A sum of squares for the ionic Hubbard model on the complete bipartite graph of 2 + 4 sites

The operator cᵢσ removes an electron of spin σ, with nᵢσ = c†ᵢσcᵢσ and nᵢ = nᵢ↑ + nᵢ↓. Summing over both spins, over all sites and over the bonds 1–3, 1–4, 1–5, 1–6, 2–3, 2–4, 2–5, 2–6, H = −Σ t(c†ᵢσcⱼσ + h.c.) + Σ U nᵢ↑nᵢ↓ + Σ ε nᵢ. There are N particles. Enclose the lowest eigenvalue E₀ for
  (a) t = 3; U = 1; ε = −1 on sites 1, 2 and 0 elsewhere; N = 6
  (b) t = 1 on 1–3, 1–4, 1–5, 1–6 and 2 elsewhere; U = 3; ε = 3 on sites 1, 2 and 0 elsewhere; N = 6

Bounds are rounded outwards (lower ones down, upper ones up). Percentages come from the rounded numbers as printed.

(a) The aim is to write the energy as a constant plus squares A†A, whose means cannot be negative. H is unchanged by complex conjugation, ↑ ↔ ↓ and the site permutations (3 4 5 6), (1 2) and (3 4). Average the ground state over the group that these generate, and write ≃ between operators that then have equal means. Then H ≃ −4n₁↑ − 96c†₁↑c₃↑ + 2n₁↑n₁↓ + 4n₃↑n₃↓. Take
  A₁ = 3c₁↑ + 3c₂↑ − 2c₃↑ − 2c₄↑ − 2c₅↑ − 2c₆↑
    A₁†A₁ = 9n₁↑ + 9n₂↑ + 4n₃↑ + 4n₄↑ + 4n₅↑ + 4n₆↑ + (9c†₁↑c₂↑ − 6c†₁↑c₃↑ − 6c†₁↑c₄↑ − 6c†₁↑c₅↑ − 6c†₁↑c₆↑ − 6c†₂↑c₃↑ − 6c†₂↑c₄↑ − 6c†₂↑c₅↑ − 6c†₂↑c₆↑ + 4c†₃↑c₄↑ + 4c†₃↑c₅↑ + 4c†₃↑c₆↑ + 4c†₄↑c₅↑ + 4c†₄↑c₆↑ + 4c†₅↑c₆↑ + h.c.) ≃ 18n₁↑ + 16n₃↑ + 18c†₁↑c₂↑ − 96c†₁↑c₃↑ + 48c†₃↑c₄↑
  A₂ = c†₂↑ − n₂↓c†₂↑
    A₂†A₂ = 1 − n₂↑ − n₂↓ + n₂↑n₂↓ ≃ 1 − 2n₁↑ + n₁↑n₁↓
  A₃ = 3c†₁↑ + 3c†₂↑ + 2c†₃↑ + 2c†₄↑ + 2c†₅↑ + 2c†₆↑
    A₃†A₃ = 34 − 9n₁↑ − 9n₂↑ − 4n₃↑ − 4n₄↑ − 4n₅↑ − 4n₆↑ − (9c†₁↑c₂↑ + 6c†₁↑c₃↑ + 6c†₁↑c₄↑ + 6c†₁↑c₅↑ + 6c†₁↑c₆↑ + 6c†₂↑c₃↑ + 6c†₂↑c₄↑ + 6c†₂↑c₅↑ + 6c†₂↑c₆↑ + 4c†₃↑c₄↑ + 4c†₃↑c₅↑ + 4c†₃↑c₆↑ + 4c†₄↑c₅↑ + 4c†₄↑c₆↑ + 4c†₅↑c₆↑ + h.c.) ≃ 34 − 18n₁↑ − 16n₃↑ − 18c†₁↑c₂↑ − 96c†₁↑c₃↑ − 48c†₃↑c₄↑
Let W = A₁†A₁ + 4A₂†A₂ + A₃†A₃, and compare it with the energy term by term:
operator | coefficient in W | in 2H
c†₁↑c₃↑ | −96 − 96 = −192 | −192
n₁↑n₁↓ | 4 | 4
n₃↑n₃↓ | 0 | 8
n₁↑ | 18 + 4·(−2) − 18 = −8 | −8
c†₁↑c₂↑ | 18 − 18 = 0 | 0
n₃↑ | 16 − 16 = 0 | 0
c†₃↑c₄↑ | 48 − 48 = 0 | 0
1 | 4 + 34 = 38 | 0
So 2H ≃ W − 38 + 8n₃↑n₃↓. As ⟨W⟩ ≥ 0 and products of n's have means in [0, 1] and the other terms in [−½, ½], E₀ ≥ −19.

For an upper bound, fill the orthogonal orbitals (3, 0, 2, 0, 2, 0), (0, 3, 0, 2, 0, 2) and (−4, 4, 3, −3, 3, −3) with both spins. Then γᵢⱼ = ⟨c†ᵢcⱼ⟩ for one spin is the sum of vᵢvⱼ/|v|² over the orbitals v, so γ₁₁ = γ₂₂ = 13/17, γ₃₃ = γ₄₄ = γ₅₅ = γ₆₆ = 25/68, γ₁₃ = γ₁₄ = γ₁₅ = γ₁₆ = γ₂₃ = γ₂₄ = γ₂₅ = γ₂₆ = 3/17. By Wick's theorem, ⟨nᵢnⱼ⟩ = γᵢᵢγⱼⱼ − γᵢⱼ², without the last term for opposite spins, so ⟨n₁↑n₁↓⟩ = ⟨n₂↑n₂↓⟩ = 169/289, ⟨n₃↑n₃↓⟩ = ⟨n₄↑n₄↓⟩ = ⟨n₅↑n₅↓⟩ = ⟨n₆↑n₆↓⟩ = 625/4624. This gives −96·(3/17) = −288/17 from the hopping, 2·(169/289) + 4·(625/4624) = 1977/1156 from the interaction and −4·(13/17) = −52/17 from the site terms. So ⟨H⟩ ≤ −18.2897.

Hence −19 ≤ E₀ ≤ −18.2897, a gap of 4.2% of the energy that the trial state gains by hopping (16.941). Numerically (uncertified) E₀ ≈ −18.5689, so the lower bound has 61% of the slack.

(b) H is unchanged by complex conjugation, ↑ ↔ ↓ and the site permutations (3 4 5 6) and (3 4). Average the ground state over the group that these generate, and write ≃ between operators that then have equal means. Then H ≃ 6n₁↑ + 6n₂↑ − 16c†₁↑c₃↑ − 32c†₂↑c₃↑ + 3n₁↑n₁↓ + 3n₂↑n₂↓ + 12n₃↑n₃↓. Take
  A₁ = c₁↑ + 2c₂↑ − c₃↑ − c₄↑ − c₅↑ − c₆↑
    A₁†A₁ = n₁↑ + 4n₂↑ + n₃↑ + n₄↑ + n₅↑ + n₆↑ + (2c†₁↑c₂↑ − c†₁↑c₃↑ − c†₁↑c₄↑ − c†₁↑c₅↑ − c†₁↑c₆↑ − 2c†₂↑c₃↑ − 2c†₂↑c₄↑ − 2c†₂↑c₅↑ − 2c†₂↑c₆↑ + c†₃↑c₄↑ + c†₃↑c₅↑ + c†₃↑c₆↑ + c†₄↑c₅↑ + c†₄↑c₆↑ + c†₅↑c₆↑ + h.c.) ≃ n₁↑ + 4n₂↑ + 4n₃↑ + 4c†₁↑c₂↑ − 8c†₁↑c₃↑ − 16c†₂↑c₃↑ + 12c†₃↑c₄↑
  A₂ = c†₁↑ + 2c†₂↑ + c†₃↑ + c†₄↑ + c†₅↑ + c†₆↑
    A₂†A₂ = 9 − n₁↑ − 4n₂↑ − n₃↑ − n₄↑ − n₅↑ − n₆↑ − (2c†₁↑c₂↑ + c†₁↑c₃↑ + c†₁↑c₄↑ + c†₁↑c₅↑ + c†₁↑c₆↑ + 2c†₂↑c₃↑ + 2c†₂↑c₄↑ + 2c†₂↑c₅↑ + 2c†₂↑c₆↑ + c†₃↑c₄↑ + c†₃↑c₅↑ + c†₃↑c₆↑ + c†₄↑c₅↑ + c†₄↑c₆↑ + c†₅↑c₆↑ + h.c.) ≃ 9 − n₁↑ − 4n₂↑ − 4n₃↑ − 4c†₁↑c₂↑ − 8c†₁↑c₃↑ − 16c†₂↑c₃↑ − 12c†₃↑c₄↑
  A₃ = c†₅↑c†₅↓ (a Q condition, as squares of pairs c†c† are called)
    A₃†A₃ = 1 − n₅↑ − n₅↓ + n₅↑n₅↓ ≃ 1 − 2n₃↑ + n₃↑n₃↓
  (Σn − 6) ≃ −6 + 2n₁↑ + 2n₂↑ + 8n₃↑, whose mean is 0
Let W = A₁†A₁ + A₂†A₂ + 12A₃†A₃ + 3(Σn − 6):
operator | in W | in H
c†₁↑c₃↑ | −8 − 8 = −16 | −16
c†₂↑c₃↑ | −16 − 16 = −32 | −32
n₁↑n₁↓ | 0 | 3
n₂↑n₂↓ | 0 | 3
n₃↑n₃↓ | 12 | 12
n₁↑ | 1 − 1 + 3·2 = 6 | 6
n₂↑ | 4 − 4 + 3·2 = 6 | 6
c†₁↑c₂↑ | 4 − 4 = 0 | 0
n₃↑ | 4 − 4 + 12·(−2) + 3·8 = 0 | 0
c†₃↑c₄↑ | 12 − 12 = 0 | 0
1 | 9 + 12 + 3·(−6) = 3 | 0
So H ≃ W − 3 + 3n₁↑n₁↓ + 3n₂↑n₂↓. Thus E₀ ≥ −3.

For an upper bound, fill the orthogonal orbitals (0, 0, 1, −1, 0, 0), (0, 0, 0, 0, 1, −1) and (2, 3, 2, 2, 2, 2) with both spins. Then γ₁₁ = γ₁₃ = γ₁₄ = γ₁₅ = γ₁₆ = 4/29, γ₂₂ = 9/29, γ₃₃ = γ₄₄ = γ₅₅ = γ₆₆ = 37/58, γ₂₃ = γ₂₄ = γ₂₅ = γ₂₆ = 6/29. By Wick's theorem, ⟨n₁↑n₁↓⟩ = 16/841, ⟨n₂↑n₂↓⟩ = 81/841, ⟨n₃↑n₃↓⟩ = ⟨n₄↑n₄↓⟩ = ⟨n₅↑n₅↓⟩ = ⟨n₆↑n₆↓⟩ = 1369/3364. This gives −16·(4/29) − 32·(6/29) = −256/29 from the hopping, 3·(16/841) + 3·(81/841) + 12·(1369/3364) = 4398/841 from the interaction and 6·(4/29) + 6·(9/29) = 78/29 from the site terms. So ⟨H⟩ = −764/841 ≤ −0.9084.

Hence −3 ≤ E₀ ≤ −0.9084, a gap of 24% of the energy that the trial state gains by hopping (8.828). Numerically E₀ ≈ −1.9812, so the upper bound has 51% of the slack.